Local energies for Rydberg atoms with blockade on a graph of seven sites and eleven bonds

The bonds ⟨ij⟩ are 1–2, 1–3, 2–3, 2–4, 2–5, 3–4, 3–5, 3–6, 3–7, 5–6, 5–7. Each atom is 0 or 1 (excited, at energy δ), and bonded atoms are never both excited. Each allowed flip has amplitude −g. Enclose the lowest eigenvalue E₀ for
  (a) g = 3 on site 3 and 1 elsewhere; δ = 0 on sites 2, 3, 5 and 4 elsewhere
  (b) g = 3 on sites 2, 3, 5 and 1 elsewhere; δ = −6 on sites 2, 5 and −3 elsewhere
  (c) g = 1; δ = −1

Bounds are rounded outwards (lower ones down, upper ones up). Percentages come from the rounded numbers as printed.

(a) No off-diagonal element is positive, so by Perron–Frobenius some ground state is nonnegative and has every symmetry. Up to the site permutations (1 6 4 7)(2 5) and (1 4), the amplitudes (with their weights) are ψ₁ on 0000000 (1), ψ₂ on 1000000 (4), ψ₃ on 0100000 (2), ψ₄ on 0010000 (1), ψ₅ on 1001000 (2), ψ₆ on 1000100 (4), ψ₇ on 1000010 (4), ψ₈ on 1001100 (2), ψ₉ on 1001010 (4), ψ₁₀ on 1001011 (1). The weight w counts the configurations that share an amplitude. H is symmetric for the squared norm Σ wψ², and ⟨H⟩ = Σ wψ(Hψ)/Σ wψ². On the amplitudes, H acts as
  (Hψ)₁ = −4ψ₂ − 2ψ₃ − 3ψ₄
  (Hψ)₂ = −ψ₁ + 4ψ₂ − ψ₅ − ψ₆ − 2ψ₇
  (Hψ)₃ = −ψ₁ − 2ψ₆
  (Hψ)₄ = −3ψ₁
  (Hψ)₅ = −2ψ₂ + 8ψ₅ − ψ₈ − 2ψ₉
  (Hψ)₆ = −ψ₂ − ψ₃ + 4ψ₆ − ψ₈
  (Hψ)₇ = −2ψ₂ + 8ψ₇ − 2ψ₉
  (Hψ)₈ = −ψ₅ − 2ψ₆ + 8ψ₈
  (Hψ)₉ = −ψ₅ − 2ψ₇ + 12ψ₉ − ψ₁₀
  (Hψ)₁₀ = −4ψ₉ + 16ψ₁₀
The row sums are −9, −1, −3, −3, 3, 1, 4, 5, 8, 12, so E₀ ≥ −9 (Gershgorin).

For any positive ψ, the lowest level is a weighted average of the entry-by-entry ratios Hψ/ψ, as the overlap of ψ with that nonnegative ground state shows. So the least ratio is a lower bound (Barta), while ⟨H⟩ is an upper bound. ψ = (4, 1, 2, 3, 1, 1, 1, 1, 1, 1) gives Hψ = (−17, −4, −6, −12, 3, 0, 4, 5, 8, 12), with ratios −4.25, −4, −3, −4, 3, 0, 4, 5, 8, 12. The least gives E₀ ≥ −17/4 = −4.25, and ⟨H⟩ = (−68 − 16 − 24 − 36 + 6 + 16 + 10 + 32 + 12)/(16 + 4 + 8 + 9 + 2 + 4 + 4 + 2 + 4 + 1) = −34/27 ≤ −1.2592.

ψ = (18, 3, 6, 15, 1, 2, 1, 1, 1, 1) gives Hψ = (−69, −11, −22, −54, −1, −2, 0, 3, 8, 12), with ratios of about −3.83, −3.67, −3.67, −3.6, −1, −1, 0, 3, 8, 12. The least gives E₀ ≥ −23/6 ≥ −3.8334, and ⟨H⟩ = (−1242 − 132 − 264 − 810 − 2 − 16 + 6 + 32 + 12)/(324 + 36 + 72 + 225 + 2 + 16 + 4 + 2 + 4 + 1) = −1208/343 ≤ −3.5218.

Hence −3.8334 ≤ E₀ ≤ −3.5218, a gap of 8.8% of the trial energy's depth below the best unsymmetrized configuration (at 0). Numerically (uncertified) E₀ ≈ −3.6643, so the lower bound has 54% of the slack.

(b) Now
  (Hψ)₁ = −4ψ₂ − 6ψ₃ − 3ψ₄
  (Hψ)₂ = −ψ₁ − 3ψ₂ − ψ₅ − 3ψ₆ − 2ψ₇
  (Hψ)₃ = −3ψ₁ − 6ψ₃ − 2ψ₆
  (Hψ)₄ = −3ψ₁ − 3ψ₄
  (Hψ)₅ = −2ψ₂ − 6ψ₅ − 3ψ₈ − 2ψ₉
  (Hψ)₆ = −3ψ₂ − ψ₃ − 9ψ₆ − ψ₈
  (Hψ)₇ = −2ψ₂ − 6ψ₇ − 2ψ₉
  (Hψ)₈ = −3ψ₅ − 2ψ₆ − 12ψ₈
  (Hψ)₉ = −ψ₅ − 2ψ₇ − 9ψ₉ − ψ₁₀
  (Hψ)₁₀ = −4ψ₉ − 12ψ₁₀
The row sums are −13, −10, −11, −6, −13, −14, −10, −17, −13, −16, so E₀ ≥ −17.

ψ = (2, 2, 2, 1, 3, 3, 1, 6, 2, 3) gives Hψ = (−23, −22, −24, −9, −44, −41, −14, −87, −26, −44), with ratios of about −11.5, −11, −12, −9, −14.67, −13.67, −14, −14.5, −13, −14.67. The least gives E₀ ≥ −44/3 ≥ −14.6667, and ⟨H⟩ = (−46 − 176 − 96 − 9 − 264 − 492 − 56 − 1044 − 208 − 132)/(4 + 16 + 8 + 1 + 18 + 36 + 4 + 72 + 16 + 9) = −2523/184 ≤ −13.7119.

ψ = (3, 3, 3, 1, 8, 6, 2, 17, 4, 8) gives Hψ = (−33, −42, −39, −12, −113, −83, −26, −240, −56, −112), with ratios of about −11, −14, −13, −12, −14.125, −13.83, −13, −14.12, −14, −14. The least gives E₀ ≥ −113/8 = −14.125, and ⟨H⟩ = (−99 − 504 − 234 − 12 − 1808 − 1992 − 208 − 8160 − 896 − 896)/(9 + 36 + 18 + 1 + 128 + 144 + 16 + 578 + 64 + 64) ≤ −13.9971.

Hence −14.125 ≤ E₀ ≤ −13.9971, a gap of 6.4% of the trial energy's depth below the best unsymmetrized configuration (at −12). Numerically E₀ ≈ −14.0222, so the lower bound has 80% of the slack.

(c) Now
  (Hψ)₁ = −4ψ₂ − 2ψ₃ − ψ₄
  (Hψ)₂ = −ψ₁ − ψ₂ − ψ₅ − ψ₆ − 2ψ₇
  (Hψ)₃ = −ψ₁ − ψ₃ − 2ψ₆
  (Hψ)₄ = −ψ₁ − ψ₄
  (Hψ)₅ = −2ψ₂ − 2ψ₅ − ψ₈ − 2ψ₉
  (Hψ)₆ = −ψ₂ − ψ₃ − 2ψ₆ − ψ₈
  (Hψ)₇ = −2ψ₂ − 2ψ₇ − 2ψ₉
  (Hψ)₈ = −ψ₅ − 2ψ₆ − 3ψ₈
  (Hψ)₉ = −ψ₅ − 2ψ₇ − 3ψ₉ − ψ₁₀
  (Hψ)₁₀ = −4ψ₉ − 4ψ₁₀
The row sums are −7, −6, −4, −2, −7, −5, −6, −6, −7, −8, so E₀ ≥ −8.

ψ = (2, 2, 1, 1, 3, 1, 2, 2, 3, 4) gives Hψ = (−11, −12, −5, −3, −18, −7, −14, −11, −20, −28), with ratios of about −5.5, −6, −5, −3, −6, −7, −7, −5.5, −6.67, −7. The least gives E₀ ≥ −7, and ⟨H⟩ = (−22 − 96 − 10 − 3 − 108 − 28 − 112 − 44 − 240 − 112)/(4 + 16 + 2 + 1 + 18 + 4 + 16 + 8 + 36 + 16) = −775/121 ≤ −6.4049.

ψ = (4, 5, 2, 1, 7, 3, 6, 4, 9, 14) gives Hψ = (−25, −31, −12, −5, −46, −17, −40, −25, −60, −92), with ratios of about −6.25, −6.2, −6, −5, −6.57, −5.67, −6.67, −6.25, −6.67, −6.57. The least gives E₀ ≥ −20/3 ≥ −6.6667, and ⟨H⟩ = (−100 − 620 − 48 − 5 − 644 − 204 − 960 − 200 − 2160 − 1288)/(16 + 100 + 8 + 1 + 98 + 36 + 144 + 32 + 324 + 196) = −6229/955 ≤ −6.5225.

Hence −6.6667 ≤ E₀ ≤ −6.5225, a gap of 5.7% of the trial energy's depth below the best unsymmetrized configuration (at −4). Numerically E₀ ≈ −6.5495, so the lower bound has 81% of the slack.